Anisotropic chiral Rabi model with a Kerr term: fifth level of a sector

A doublet (σz = ±1, σ₊ = σ₋† = |↑⟩⟨↓|) couples to untruncated oscillators a and b. In units of a's quantum,
H = a†a + 0.5b†b + 0.25σz + 0.1a†²a² + 0.4(aσ₊ + a†σ₋) + 0.8(b†σ₊ + bσ₋).
Enclose the fifth-lowest eigenvalue E among the states that H connects to |0,0,↑⟩ (no quanta in a, none in b).

Bounds are rounded outwards (lower ones down, upper ones up). Gaps come from the printed numbers.

bσ₋ annihilates |0,0,↑⟩, and a†σ₋ and b†σ₊ alternately generate |0,0,↑⟩, |1,0,↓⟩, |1,1,↑⟩, |2,1,↓⟩, |2,2,↑⟩, …. In this chain d(n) = ⟨n|H|n⟩ and β(n) = ⟨n−1|H|n⟩², counting sites from 0.
|j,j,↑⟩: d(2j) = j + 0.5j + 0.25 + 0.1j(j−1) = 0.1j² + 1.4j + 0.25, β(2j) = 0.64j.
|j+1,j,↓⟩: d(2j+1) = (j+1) + 0.5j − 0.25 + 0.1j(j+1) = 0.1j² + 1.6j + 0.75, β(2j+1) = 0.16(j+1).
Thus d = 0.25, 0.75, 1.75, 2.45, 3.45, 4.35, 5.35, 6.45, … and β = 0, 0.16, 0.64, 0.32, 1.28, 0.48, 1.92, 0.64, ….

For any weight q > 0, a link can lower the energy by at most qψ(n)² + (β/q)ψ(n−1)², by a completed square. So H ≥ diag R, with R(n) = d(n) − q(n) − β(n+1)/q(n+1) and q(0) = 0. For the tail, q(2j) = 0.4j and q(2j+1) = 0.4(j+1) give
R(2j) = 0.1j² + 1.4j + 0.25 − 0.4j − 0.4 = 0.1j² + j − 0.15,
R(2j+1) = 0.1j² + 1.6j + 0.75 − 0.4(j+1) − 1.6 = 0.1j² + 1.2j − 1.25.
Beyond site 9, R(n) ≥ R(11) = 7.25 ≥ x = 3.188, so there the pivots of H − x, eliminated inwards by p(n) = d(n) − x − β(n+1)/p(n+1), are at least q(n). From q(10) = 2, rounding down:
p(9): 5.562 − 3.2/2 → 3.962
p(8): 4.262 − 0.8/3.962 → 4.06
p(7): 3.262 − 2.56/4.06 → 2.631
p(6): 2.162 − 0.64/2.631 → 1.918
p(5): 1.162 − 1.92/1.918 → 0.16
p(4): 0.262 − 0.48/0.16 → −2.738
p(3): −0.738 + 1.28/2.738 → −0.271
p(2): −1.438 + 0.32/0.271 → −0.258
p(1): −2.438 + 0.64/0.258 → 0.042
p(0): −2.938 − 0.16/0.042 → −6.748
With four negative pivots, Sylvester's law of inertia allows at most four levels below x, so E ≥ 3.188.

Cutting the chain after site 9 can only raise each level (Ritz). At x = 3.19, rounding up:
p(9): 5.56 → 5.56
p(8): 4.26 − 0.8/5.56 → 4.117
p(7): 3.26 − 2.56/4.117 → 2.639
p(6): 2.16 − 0.64/2.639 → 1.918
p(5): 1.16 − 1.92/1.918 → 0.159
p(4): 0.26 − 0.48/0.159 → −2.758
p(3): −0.74 + 1.28/2.758 → −0.275
p(2): −1.44 + 0.32/0.275 → −0.276
p(1): −2.44 + 0.64/0.276 → −0.121
p(0): −2.94 + 0.16/0.121 → −1.617
Five are negative, so E < 3.19.

Likewise, with more digits and enough sites to converge, for levels 1 to 6:
level | uncoupled | lower | upper
1 | 0.25 | −0.0934 | −0.0933
2 | 0.75 | 0.5725 | 0.5726
3 | 1.75 | 1.4829 | 1.4830
4 | 2.45 | 2.3585 | 2.3586
5 | 3.45 | 3.1893 | 3.1894
6 | 4.35 | 4.3190 | 4.3191
Levels 1 and 2 stay at least 0.665 apart.

Levels 4 to 6 have the mean spacing D ≈ 0.980. Each row is a separate certificate, whose pivots keep more digits than the worked ones.
last site kept | lower (pivots) | upper (chain cut there) | gap/D | time
4 | 1.55 (tail) | 4.24 | 2.7 | 3 ms
5 | 2.79 | 3.77 | 1.0 | 3 ms
7 | 3.152 | 3.202 | 0.051 | 5 ms
8 | 3.1883 | 3.1899 | 0.0016 | 4 ms
10 | 3.1893157 | 3.1893194 | 3.8e-6 | 5 ms
12 | 3.1893182609 | 3.1893182638 | 3.0e-9 | 5 ms
(tail): set by the least R further out.

The uncertified eigenvector's largest weights are 49% on |3,2,↓⟩, 26% on |3,3,↑⟩ and 15% on |2,1,↓⟩, with ⟨a†a⟩ ≈ 2.77, ⟨b†b⟩ ≈ 2.09 and ⟨σz⟩ ≈ −0.353.